Ground-state energy of soft matter in 6 dimensions with the Hertzian repulsion max(0, 1 − r/1.9)^(5/2)

Identical classical particles lie in 6 dimensions at mean density 1, with the pair energy v(r) = max(0, 1 − r/1.9)^(5/2). They may coincide. Bound e₀, the infimum of the energy per particle e over all periodic configurations, with any cell and any number of particles in it.

Bounds are rounded outwards (lower ones down, upper ones up). Unless stated otherwise, gaps come from the printed bounds, and shares of the gap are rounded so that they add up.

Poisson summation gives, for any smooth and rapidly falling radial h,
e = [ĥ(0) − h(0)]/2 + ½ Σ n (v − h)(r) + ½ Σ m ĥ(k),
where n is the mean number of partners at distance r, m ≥ 0 is the Bragg intensity at |k| > 0 (1 for each reciprocal vector of a lattice), and transforms use exp(−2πik·x). The first term is Cohn and Kumar's bound if h ≤ v and ĥ ≥ 0. Numerically v̂(0) = 4.8766, and v̂ dips to −0.00024 at k = 1.53, so h = v isn't allowed.

The best trial crystal from a wider scan, and four of its rivals, with each pair on a site costing v(0) = 1. Both v and e use the unrounded r, and e covers all shells, with the tail bounded.
crystal | per site | first three r (n) on other sites | v(r) | e, at most
A₆ | 1 | 1.203 (42), 1.701 (210), 2.083 (350) | 0.0816, 0.00357, 0 | 2.090
D₆ | 1 | 1.26 (60), 1.782 (252), 2.182 (544) | 0.0659, 0.000965, 0 | 2.098
ℤ⁶ | 1 | 1 (12), 1.414 (60), 1.732 (160) | 0.154, 0.0331, 0.00232 | 2.105
A₆* | 2 | 1.222 (28), 1.578 (84), 1.728 (140) | 0.0760, 0.0118, 0.00245 | 2.236
D₆* | 2 | 1.26 (24), 1.543 (128), 1.782 (120) | 0.0659, 0.0153, 0.000965 | 2.328

A certificate of degree 3. With x = 0.5πr² and y = πk²/0.5, the transform takes x, x², x³ times e⁻ˣ to 3 − y, 12 − 8y + y², 60 − 60y + 15y² − y³ times 0.5^(−3) e⁻ʸ. So
h = (0.634 + 0.0685x − 0.00237x² − 0.00632x³) e⁻ˣ has
ĥ = 0.5^(−3) (0.43186 + 0.32966y − 0.09717y² + 0.00632y³) e⁻ʸ.
Interval arithmetic proves h ≤ v and ĥ ≥ 0. It's nearly tight at r = 0.75 (v = 0.2850, h = 0.2845), r = 1.77 (v = 0.001225, h = 0.001170) and k = 1.17 (ĥ = 0.00015). With ĥ(0) = 3.4549 it gives e₀ ≥ 1.41.

Higher degrees, verified in the same way, with the best of five widths. Gaps are relative to the correlation energy, 0.348, by which the upper bound undercuts the 2.438 of uncorrelated particles. The shells (uncertified) are the first with a weight over 0.001 in the relaxed optimum, the cheapest n, m ≥ 0 that obey Poisson's formula to that degree. No configuration need have them.
degree | x/πr² | r (n) | k (m) | lower bound | gap | seconds (for that width)
3 | 0.5 | 0.746 (7.78), 1.773 (559) | 1.166 (160) | 1.439 | 187% | 0.1
7 | 0.8 | 0.844 (3.03), 1.198 (33.9), 1.789 (396) | 0.984 (13.1), 1.566 (191) | 1.915 | 50% | 0.1
15 | 0.8 | 1.076 (15), 1.236 (22.6), 1.758 (318) | 0.98 (9.92), 1.52 (158) | 1.984 | 30% | 0.1
27 | 1 | 1.07 (15.1), 1.249 (23.1), 1.758 (315) | 0.98 (10), 1.52 (156) | 1.986 | 30% | 0.3
41 | 1.5 | 1.071 (15.2), 1.249 (23), 1.758 (315) | 0.98 (10), 1.52 (156) | 1.986 | 30% | 0.5
So 1.986 ≤ e₀ ≤ 2.090.

The gap, from unrounded values, shell by shell in the best trial state:
shell | n or m | share of gap
r = 1.203 | 42 | under 0.1%
r = 1.701 | 210 | 3.8%
r = 2.083 | 350 | 26.0%
k = 1.089 | 14 | 30.7%
k = 1.406 | 42 | 19.2%
k = 1.54 | 70 | 0.6%
Farther shells supply 19.7%.

The last h also proves e₀ ≥ 2.39ρ − 0.404 at every density ρ.